The hyperfine ground state of an organic radical with 10 nuclei

A spin 1/2, S₁, has H = Σ A S₁·I (model values, MHz) with 3 × ¹³C (I = 1/2, A = 50), 3 × ¹⁴N (I = 1, A = 30) and 4 × ²H (I = 1, A = 1). Bound the lowest energy E₀.

Bounds are rounded outwards (lower ones down, upper ones up), term by term in the sums for δ. Errors come from the printed bounds.

E₀ is at least the sum of the minima of H's parts, and for spins a ≤ b a dot product lies between −a(b+1) and ab. Nucleus by nucleus, E₀ ≥ −3×50×(1/2)×(1/2 + 1) − 3×30×(1/2)×(1 + 1) − 4×1×(1/2)×(1 + 1) = −206.5.

Call the groups' total spins S₂ to S₄. A star of bonds has no sign problem, so by Perron–Frobenius the ground state has each at its largest size, K = 3×1/2 = 3/2 for S₂, 3×1 = 3 for S₃ and 4×1 = 4 for S₄. Lieb–Mattis gives its total spin, S = |3/2 + 3 + 4 − 1/2| = 8. The collinear state gives E₀ ≤ −(1/2)×(50×3/2 + 30×3 + 1×4) = −84.5, and group by group E₀ ≥ −50×(1/2)×(3/2 + 1) − 30×(1/2)×(3 + 1) − 1×(1/2)×(4 + 1) = −125.

Slice the couplings into nested layers, each with one coupling to a sum of spins S(…):
  20 S₁·S₂ ≥ −20×(1/2)×(3/2 + 1) = −25
  29 S₁·S(2,3) ≥ −29×(1/2)×(9/2 + 1) = −79.75
  S₁·S(2,3,4) ≥ −1×(1/2)×(17/2 + 1) = −4.75
So E₀ ≥ −109.5.

For spin 1/2 and A > 0 the ground state has every group up and the central spin down, mixed with single flip-flops. Its energy is −ΣAK/2 − δ, where the secular equation reads δ = Σ A²K/(2ΣAK + 2δ − A). Here 2ΣAK = 338 and A²K = 50²×3/2 = 3750, 30²×3 = 2700, 1²×4 = 4. The right side falls with δ, so upper and lower bounds alternate, starting from half the largest A:
  δ ≤ 25 gives δ ≥ 3750/338 + 2700/358 + 4/387 ≥ 11.09 + 7.54 + 0.01 = 18.64
  δ ≥ 18.64 gives δ ≤ 3750/325.28 + 2700/345.28 + 4/374.28 ≤ 11.53 + 7.82 + 0.02 = 19.37
  δ ≤ 19.37 gives δ ≥ 3750/326.74 + 2700/346.74 + 4/375.74 ≥ 11.477 + 7.786 + 0.01 = 19.273
  δ ≥ 19.273 gives δ ≤ 3750/326.546 + 2700/346.546 + 4/375.546 ≤ 11.484 + 7.792 + 0.011 = 19.287
So E₀ ≥ −(338/4 + 19.287) = −103.787, and E₀ ≤ −103.773.

From above, couple spins of sizes a and b to c (a ⊗ b → c), step by step. In a coupled state Sᵢ acts as gᵢS(X) (projection theorem), with g = 1 at first. Joining X to Y adds the energy G times the product S(X)·S(Y), where G = Σ A gᵢgⱼ over the bonds between them:
  Align S(2,3) to 9/2: g = 1/3 for spin 3/2 and 2/3 for spin 3.
  S₁ with S(2,3), 1/2 ⊗ 9/2 → 4: product (20 − 0.75 − 24.75)/2 = −2.75, G = 50×(1/3) + 30×(2/3) = 110/3, energy −605/6; g scales by (0.75 − 2.75)/20 = −1/10 and 11/10.
  S(1,2,3) with S₄, 4 ⊗ 4 → 8: product (72 − 20 − 20)/2 = 16, G = 1×(−1/10) = −0.1, energy −1.6.
So E₀ ≤ −605/6 − 1.6 = −3073/30, with S = 8.

Diagonalizing 4 states certifies −103.7844 ≤ E₀ ≤ −103.7843 MHz. Measured from the upper end, and relative to the 19.2843 that it gains below the collinear state, the errors are 533% for nuclei, 110% for groups, 30% for layers, 0.014% for δ's lower bound on E₀ and 7.0% for the coupled state. At total Sᶻ = 8, ⟨Sᶻ⟩ ≈ −0.397 for S₁, 1.437 for S₂, 2.960 for S₃ and 4.000 for S₄.